Three-photon Rabi model with a Kerr term: bounds on ⟨σz⟩

A doublet (σz = ±1, σ₊ = σ₋† = |↑⟩⟨↓|) couples to an untruncated oscillator a. In units of a's quantum,
H = a†a + σz + 0.2a†²a² + 0.2(a³ + a†³)(σ₊ + σ₋).
Enclose ⟨σz⟩ in the lowest of the states that H connects to |0,↑⟩ (no quanta).

Bounds are rounded outwards (lower ones down, upper ones up), and pivots are rounded down. Widths come from the printed numbers.

a³σ₋ annihilates |0,↑⟩, and a†³σ₋ and a†³σ₊ alternately generate |0,↑⟩, |3,↓⟩, |6,↑⟩, |9,↓⟩, |12,↑⟩, …. In this chain d(n) = ⟨n|H|n⟩ and β(n) = ⟨n−1|H|n⟩², counting sites from 0.
|6j,↑⟩: d(2j) = 6j + 1 + 0.2(6j)(6j−1) = 7.2j² + 4.8j + 1, β(2j) = 0.04(6j)(6j−1)(6j−2).
|6j+3,↓⟩: d(2j+1) = (6j+3) − 1 + 0.2(6j+3)(6j+2) = 7.2j² + 12j + 3.2, β(2j+1) = 0.04(6j+3)(6j+2)(6j+1).
Thus d = 1, 3.2, 13, 22.4, 39.4, 56, 80.2, 104, … and β = 0, 0.24, 4.8, 20.16, 52.8, 109.2, 195.84, 319.2, ….

The lowest state is a trial state for H + εσz, whose lowest level therefore obeys E(ε) ≤ E(0) + ε⟨σz⟩. So E(0) is needed from above, and E(±ε) from below. The state ψ = (100, −26, 5, −1) has Σψ² = 10702 and Σdψ² = 10000 + 2163.2 + 325 + 22.4 = 12510.6, and the links subtract 2(2600√0.24 + 130√4.8 + 5√20.16) ≥ 3162, so ⟨H⟩ ≤ (12510.6 − 3162)/10702 ≤ 0.8736. Its own value of σz, (10000 − 676 + 25 − 1)/10702 ≈ 0.873, is no bound.

For ε = 0.05, d(2j) = 7.2j² + 4.8j + 1.05 and d(2j+1) = 7.2j² + 12j + 3.15. For any weight q > 0, a link can lower the energy by at most qψ(n)² + (β/q)ψ(n−1)², by a completed square. So H ≥ diag R, with R(n) = d(n) − q(n) − β(n+1)/q(n+1) and q(0) = 0. The weights q(2j) = 0.2(6j)(6j−1) and q(2j+1) = 0.2(6j+3)(6j+2) give
R(2j) = 7.2j² + 4.8j + 1.05 − 0.2(6j)(6j−1) − 0.2(6j+1) = 4.8j + 0.85,
R(2j+1) = 7.2j² + 12j + 3.15 − 0.2(6j+3)(6j+2) − 0.2(6j+4) = 4.8j + 1.15.
Beyond site 3, R(n) ≥ R(4) = 10.45 ≥ x = 0.9166, so there the pivots of H − x, eliminated inwards by p(n) = d(n) − x − β(n+1)/p(n+1), are at least q(n). From q(4) = 26.4, rounding down:
p(3): 21.4334 − 52.8/26.4 → 19.4334
p(2): 12.1334 − 20.16/19.4334 → 11.096
p(1): 2.2334 − 4.8/11.096 → 1.8008
p(0): 0.1334 − 0.24/1.8008 → 0.0001
All are positive, so E(0.05) ≥ 0.9166.

For ε = −0.05, d(2j) = 7.2j² + 4.8j + 0.95 and d(2j+1) = 7.2j² + 12j + 3.25. The same q gives R(2j) = 4.8j + 0.75 and R(2j+1) = 4.8j + 1.25. Beyond site 3, R(n) ≥ R(4) = 10.35 ≥ x = 0.8291, and from q(4) = 26.4:
p(3): 21.6209 − 52.8/26.4 → 19.6209
p(2): 12.1209 − 20.16/19.6209 → 11.0934
p(1): 2.4209 − 4.8/11.0934 → 1.9882
p(0): 0.1209 − 0.24/1.9882 → 0.0001
So E(−0.05) ≥ 0.8291.

Hence ⟨σz⟩ ≥ (0.9166 − 0.8736)/0.05 = 0.86 and ⟨σz⟩ ≤ (0.8736 − 0.8291)/0.05 = 0.89. With more digits in the energies:
last site kept | ε | lower | upper | width/range of σz
1 | ±0.1 | 0.29 | 1.34 | 0.53
1 | ±0.01 | −4.3 | 5.9 | 5.1
1 | ±0.001 | −50 | 52 | 51
3 | ±0.1 | 0.859 | 0.888 | 0.015
3 | ±0.01 | 0.850 | 0.899 | 0.025
3 | ±0.001 | 0.64 | 1.11 | 0.24
7 | ±0.1 | 0.862 | 0.886 | 0.012
7 | ±0.01 | 0.8736 | 0.8760 | 0.0012
7 | ±0.001 | 0.87467 | 0.87492 | 1.3e-4

The curvature −E″(0) ≈ 0.23 adds about 0.23|ε| to the width at small ε, while errors in the energies are divided by |ε|. From the row with last site 7 and ε = ±0.001, 0.87467 ≤ ⟨σz⟩ ≤ 0.87492.